The minimal polynomial of five Pauli strings on three qubits

Each site has a spin ½ with Pauli matrices X, Y, Z, and a string is a product of these. Without writing a matrix, find the lowest eigenvalue E₀ of
  (a) H = X₂ + X₁X₂ − Z₁Z₂ + X₁Y₂ + Z₁Z₃
  (b) H = −2X₂ + 3X₁X₂ − 4Z₁Z₂ + 2X₁Y₂ − 4Z₁Z₃
  (c) H = −3X₂ + 3X₁X₂ − 2Z₁Z₂ + X₁Y₂ − 3Z₁Z₃
  (d) H = X₂ + X₁X₂ + 2Z₁Z₂ − X₁Y₂ − 2Z₁Z₃

Bounds are rounded outwards (lower ones down, upper ones up). Percentages come from the rounded numbers as printed, and are rounded up.

(a) In H², only commuting pairs leave cross terms:
  2(X₂)(X₁X₂) = 2X₁
  2(X₂)(Z₁Z₃) = 2Z₁X₂Z₃
  2(X₁X₂)(−Z₁Z₂) = 2Y₁Y₂
  2(−Z₁Z₂)(X₁Y₂) = −2Y₁X₂
  2(−Z₁Z₂)(Z₁Z₃) = −2Z₂Z₃
Multiplying on,
  H² = 5 + 2X₁ + 2Z₁X₂Z₃ + 2Y₁Y₂ − 2Y₁X₂ − 2Z₂Z₃
  H³ = 9X₂ + 9X₁X₂ − 11Z₁Z₂ + 7X₁Y₂ + 9Z₁Z₃ + 2Y₂ − 2Y₁Z₂Z₃ − 2Y₁
  H⁴ = 45 + 20X₁ + 20Z₁X₂Z₃ + 20Y₁Y₂ − 20Y₁X₂ − 20Z₂Z₃

Try H⁴ = a + bH + cH² + dH³. Four of the coefficients require
  X₁: 2c = 20
  Y₂: 2d = 0
  constant: a + 5c = 45
  X₂: b + 9d = 0
The only solution is a = −5, b = 0, c = 10, d = 0, and it fits every string. No lower degree works, so the eigenvalues are exactly the roots of x⁴ − 10x² + 5. The largest x² is 5 + 2√5 ≈ 9.4721, so E₀ = −√(5 + 2√5).

For comparison, take the state (unnormalized, with Z = 1 on ↑):
  (2 − 2i)|↑↑↑⟩ − |↑↓↑⟩ + 2|↓↑↑⟩ − 6|↓↓↑⟩ on sites 1, 2 and 3, with ⟨X₂⟩ = ⟨X₁X₂⟩ = −4/7, ⟨X₁Y₂⟩ = −24/49, ⟨Z₁Z₂⟩ = 39/49, ⟨Z₁Z₃⟩ = −31/49
This gives ⟨H⟩ = −4/7 − 4/7 − 39/49 − 24/49 − 31/49 = −150/49 ≤ −3.0612. So −3.0777 ≤ E₀ ≤ −3.0776, and that state misses at most 0.54% of E₀.

(b) The cross terms are
  2(−2X₂)(3X₁X₂) = −12X₁
  2(−2X₂)(−4Z₁Z₃) = 16Z₁X₂Z₃
  2(3X₁X₂)(−4Z₁Z₂) = 24Y₁Y₂
  2(−4Z₁Z₂)(2X₁Y₂) = −16Y₁X₂
  2(−4Z₁Z₂)(−4Z₁Z₃) = 32Z₂Z₃
Multiplying on,
  H² = 49 − 12X₁ + 16Z₁X₂Z₃ + 24Y₁Y₂ − 16Y₁X₂ + 32Z₂Z₃
  H³ = −198X₂ + 267X₁X₂ − 428Z₁Z₂ + 162X₁Y₂ − 356Z₁Z₃ − 24Y₂ − 32Y₁Z₂Z₃ + 32Y₁
  H⁴ = 4657 − 1176X₁ + 1568Z₁X₂Z₃ + 2352Y₁Y₂ − 1568Y₁X₂ + 3136Z₂Z₃

Try H⁴ = a + bH + cH² + dH³. Four of the coefficients require
  X₁: −12c = −1176
  Y₂: −24d = 0
  constant: a + 49c = 4657
  X₂: −2b − 198d = 0
The only solution is a = −145, b = 0, c = 98, d = 0, which fits every string and gives x⁴ − 98x² + 145. The largest x² is 49 + 4√141 ≈ 96.4974, so E₀ = −√(49 + 4√141).

For comparison, start from the uniform mixture with Z₁Z₂ = Z₁Z₃ = 1. With c = cos θ and s = sin θ, U = exp(iθG/2) has U†PU = cP + i·sPG if P anticommutes with G. Apply U in turn for
  G = Y₁X₂Z₃, c₁ = 4/5, s₁ = 3/5
  G = Z₁Y₂, c₂ = 15/17, s₂ = −8/17
  G = Y₁Y₂Z₃, c₃ = 12/13, s₃ = 5/13
Only products of the fixed strings have nonzero means in the starting state, so ⟨X₂⟩ = −s₂c₃ = 96/221, ⟨X₁X₂⟩ = −s₁ = −3/5, ⟨Z₁Z₂⟩ = c₂ = 15/17, ⟨X₁Y₂⟩ = −c₁s₃ = −4/13, ⟨Z₁Z₃⟩ = c₁c₃ = 48/65. This gives ⟨H⟩ = −2·(96/221) + 3·(−3/5) − 4·(15/17) + 2·(−4/13) − 4·(48/65) ≤ −9.7674. So −9.8234 ≤ E₀ ≤ −9.8233, and that state misses at most 0.58% of E₀.

(c) The cross terms are
  2(−3X₂)(3X₁X₂) = −18X₁
  2(−3X₂)(−3Z₁Z₃) = 18Z₁X₂Z₃
  2(3X₁X₂)(−2Z₁Z₂) = 12Y₁Y₂
  2(−2Z₁Z₂)(X₁Y₂) = −4Y₁X₂
  2(−2Z₁Z₂)(−3Z₁Z₃) = 12Z₂Z₃
Multiplying on,
  H² = 32 − 18X₁ + 18Z₁X₂Z₃ + 12Y₁Y₂ − 4Y₁X₂ + 12Z₂Z₃
  H³ = −204X₂ + 174X₁X₂ − 140Z₁Z₂ + 40X₁Y₂ − 174Z₁Z₃ − 18Y₂ − 18Y₁Z₂Z₃ + 12Y₁
  H⁴ = 1976 − 1152X₁ + 1152Z₁X₂Z₃ + 768Y₁Y₂ − 256Y₁X₂ + 768Z₂Z₃

Try H⁴ = a + bH + cH² + dH³. Four of the coefficients require
  X₁: −18c = −1152
  Y₂: −18d = 0
  constant: a + 32c = 1976
  X₂: −3b − 204d = 0
The only solution is a = −72, b = 0, c = 64, d = 0, which fits every string and gives x⁴ − 64x² + 72. The largest x² is 32 + 2√238 ≈ 62.8545, so E₀ = −√(32 + 2√238).

For comparison, take the state:
  5|↑↑↑⟩ + 3|↑↓↑⟩ − |↓↑↑⟩ − 2|↓↓↑⟩ on sites 1, 2 and 3, with ⟨X₂⟩ = 34/39, ⟨X₁X₂⟩ = −2/3, ⟨X₁Y₂⟩ = 0, ⟨Z₁Z₂⟩ = 19/39, ⟨Z₁Z₃⟩ = 29/39
This gives ⟨H⟩ = −3·(34/39) + 3·(−2/3) − 2·(19/39) − 3·(29/39) = −305/39 ≤ −7.8205. So −7.9281 ≤ E₀ ≤ −7.928, and that state misses at most 1.4% of E₀.

(d) The cross terms are
  2(X₂)(X₁X₂) = 2X₁
  2(X₂)(−2Z₁Z₃) = −4Z₁X₂Z₃
  2(X₁X₂)(2Z₁Z₂) = −4Y₁Y₂
  2(2Z₁Z₂)(−X₁Y₂) = −4Y₁X₂
  2(2Z₁Z₂)(−2Z₁Z₃) = −8Z₂Z₃
Multiplying on,
  H² = 11 + 2X₁ − 4Z₁X₂Z₃ − 4Y₁Y₂ − 4Y₁X₂ − 8Z₂Z₃
  H³ = 21X₂ + 21X₁X₂ + 46Z₁Z₂ − 19X₁Y₂ − 42Z₁Z₃ − 2Y₂ − 4Y₁Z₂Z₃ − 4Y₁
  H⁴ = 237 + 44X₁ − 88Z₁X₂Z₃ − 88Y₁Y₂ − 88Y₁X₂ − 176Z₂Z₃

Try H⁴ = a + bH + cH² + dH³. Four of the coefficients require
  X₁: 2c = 44
  Y₂: −2d = 0
  constant: a + 11c = 237
  X₂: b + 21d = 0
The only solution is a = −5, b = 0, c = 22, d = 0, which fits every string and gives x⁴ − 22x² + 5. The largest x² is 11 + 2√29 ≈ 21.7703, so E₀ = −√(11 + 2√29).

For comparison, take the state:
  (1 − i)|↑↓↓⟩ − 5|↓↑↓⟩ + |↓↓↓⟩ on sites 1, 2 and 3, with ⟨X₂⟩ = ⟨X₁X₂⟩ = −5/14, ⟨X₁Y₂⟩ = 5/14, ⟨Z₁Z₂⟩ = −13/14, ⟨Z₁Z₃⟩ = 6/7
This gives ⟨H⟩ = −5/14 − 5/14 + 2·(−13/14) − 5/14 − 2·(6/7) = −65/14 ≤ −4.6428. So −4.6659 ≤ E₀ ≤ −4.6658, and that state misses at most 0.50% of E₀.